The two lowest Pᵉ levels of four bosons on a centre of charge 10, by Lehmann's method

Four identical spinless bosons of unit mass and charge −1 move around a fixed charge Z = 10. In the continuum and in atomic units, H = Σᵢ(pᵢ²/2 − 10/rᵢ) + Σᵢ<ⱼ 1/rᵢⱼ. The sector Pᵉ has L = 1 and even parity, with multiplets at E₁ ≤ E₂ ≤ …. Enclose E₁ and E₂.

Bounds and ranges are rounded outwards (lower ends down, upper ends up), with c and η rounded up. Gaps and the last table's ranges come from the printed numbers.

For a large nuclear charge Z, first-order perturbation theory gives:
order as Z → ∞ | configuration | energy | at Z = 10
1 | 1s²2p3p | −(85/72)Z² + 1.4526Z | −103.53
2 | 1s²2p4p | −(37/32)Z² + 1.3226Z | −102.40
3 | 1s²2p5p | −(229/200)Z² + 1.2600Z | −101.90

Lehmann's method needs a proved count of the Pᵉ levels below some ρ. Bazley's inequality 1/r₁₂ ≥ P(P r₁₂ P)⁻¹P gives solvable Hamiltonians below H, where P projects on pairs from a set of hydrogenic and compact Slater-type orbitals. All omitted orbitals of each l are lowered to the first of them (marked ≥) and feel no repulsion, so the lowest state that uses one is infinitely degenerate, and caps every bound.
orbitals | states | cap (core + omitted orbitals) | E₁ ≥ | E₂ ≥ | E₃ ≥
no repulsion | – | – | −118.056 | −115.625 | −114.5
1s, 2p–5p | 66 | S + ≥3d, ≥3d at −106.510 | −106.880 | −106.510 | −106.510
1s, 2p–7p, 3d + 2 compact | 819 | P° + ≥8p at −103.425 | −105.690 | −104.311 | −103.694
1s, 2p–7p, 3d + 5 compact | 1990 | P° + ≥8p at −103.015 | −105.240 | −103.886 | −103.278
1s, 2p–7p, 3d + 9 compact | 5376 | P° + ≥8p at −102.838 | −105.029 | −103.695 | −103.094
1s, 2p–7p, 3d + 14 compact | 13349 | P° + ≥8p at −102.759 | −104.928 | −103.607 | −103.010
1s, 2p–7p, 3d + 25 compact | 73299 | P° + ≥8p at −102.684 | −104.828 | −103.518 | −102.928

From above, 500 Gaussians exp(−Σ aᵢⱼ rᵢ·rⱼ) times one component of u × v, with u and v linear in the rᵢ, projected on Pᵉ, give E₁ ≤ −104.70357 and E₂ ≤ −103.3985. E₁ and E₂ are at least 1.1 apart; E₂ and E₃ are at least 0.47 apart. So exactly two levels lie below ρ = −102.928.

If (H − x)(H − ρ)/(H + c) is negative on a j-dimensional trial space, with H + c > 0, at least j levels lie between x and ρ. For normalized Ritz vectors ψᵢ with values Uᵢ, the inverse is needed only on Rᵢ = (H − Uᵢ)ψᵢ, and only from above (Goerisch). Split H into kinetic and potential energy, T + V. In this sector H ≥ −104.828, so a dilation gives 0.88T + V ≥ −104.828/0.88. Hence H + c ≥ 0.12(T + 40) for c = 124 ≥ 0.12 × 40 + 104.828/0.88. Heat kernels then give a matrix η ≥ ⟨Rᵢ,(T + 40)⁻¹Rⱼ⟩. As (ρ + c)/0.12 ≤ 176, level i loses about 176ηᵢᵢ/(ρ − Uᵢ) while that is well below the spacings. Otherwise a higher vector's loss can drag down the levels beneath it. The proved bounds solve the whole 2×2 problem, in ball arithmetic.
15 Gaussians (2.1 s):
  U₁ = −104.506, ‖R₁‖² = 1740, η₁₁ = 0.154, proved E₁ ≥ −122.4
  U₂ = −103.086, ‖R₂‖² = 1750, η₂₂ = 0.215, proved E₂ ≥ −113.6
50 Gaussians (9.8 s):
  U₁ = −104.687, ‖R₁‖² = 638, η₁₁ = 0.0104, proved E₁ ≥ −106.82
  U₂ = −103.383, ‖R₂‖² = 645, η₂₂ = 0.0106, proved E₂ ≥ −105.65
180 Gaussians (92 s):
  U₁ = −104.7030, ‖R₁‖² = 171, loss ≈ 176 × 5.18×10⁻⁴/1.78 = 0.051, proved E₁ ≥ −104.7546
  U₂ = −103.397, ‖R₂‖² = 174, loss ≈ 176 × 6.58×10⁻⁴/0.469 = 0.25, proved E₂ ≥ −103.641
500 Gaussians (680 s):
  U₁ = −104.70357, ‖R₁‖² = 33.8, loss ≈ 176 × 3.58×10⁻⁵/1.78 = 0.0035, proved E₁ ≥ −104.70712
  U₂ = −103.3985, ‖R₂‖² = 48.4, loss ≈ 176 × 4.58×10⁻⁵/0.471 = 0.017, proved E₂ ≥ −103.4156

Lower bounds with 500 Gaussians, and gaps relative to binding energies of about 2.90 and 1.60:
method | E₁ | E₂
comparison Hamiltonian | −104.828 (4.3%) | −103.518 (7.5%)
Lehmann without the weight 1/(H + c) | −207 (3500%) | −123.6 (1300%)
one vector, ρ = the next comparison level | −104.70870 (0.18%) | −103.4156 (1.1%)
one vector, ρ = the bound just proved for the level above | −104.70832 (0.16%) | −103.4156 (1.1%)
both vectors together | −104.70712 (0.12%) | −103.4156 (1.1%)
For E₁, moving ρ from −103.518 to −102.928 by including the higher vector narrows the gap by a factor of 1.4.

A core with L = 0 and even parity can't couple with a free boson to Pᵉ. The Pᵉ continuum starts at the lowest P° level of three bosons, which a separate calculation puts in [−101.8003, −101.8000]. The best enclosures follow, with each binding energy also written as 24.5/ν². The last two columns are the trial states', and uncertified.
i | Eᵢ | Eᵢ − E₁ | binding | ν | ⟨Σrᵢ⟩ | repulsion
1 | [−104.70712, −104.70357] | 0 | [2.9032, 2.9072] | [2.9029, 2.9050] | 2.64 | 12.19
2 | [−103.4156, −103.3985] | [1.287, 1.309] | [1.598, 1.616] | [3.893, 3.916] | 4.10 | 11.24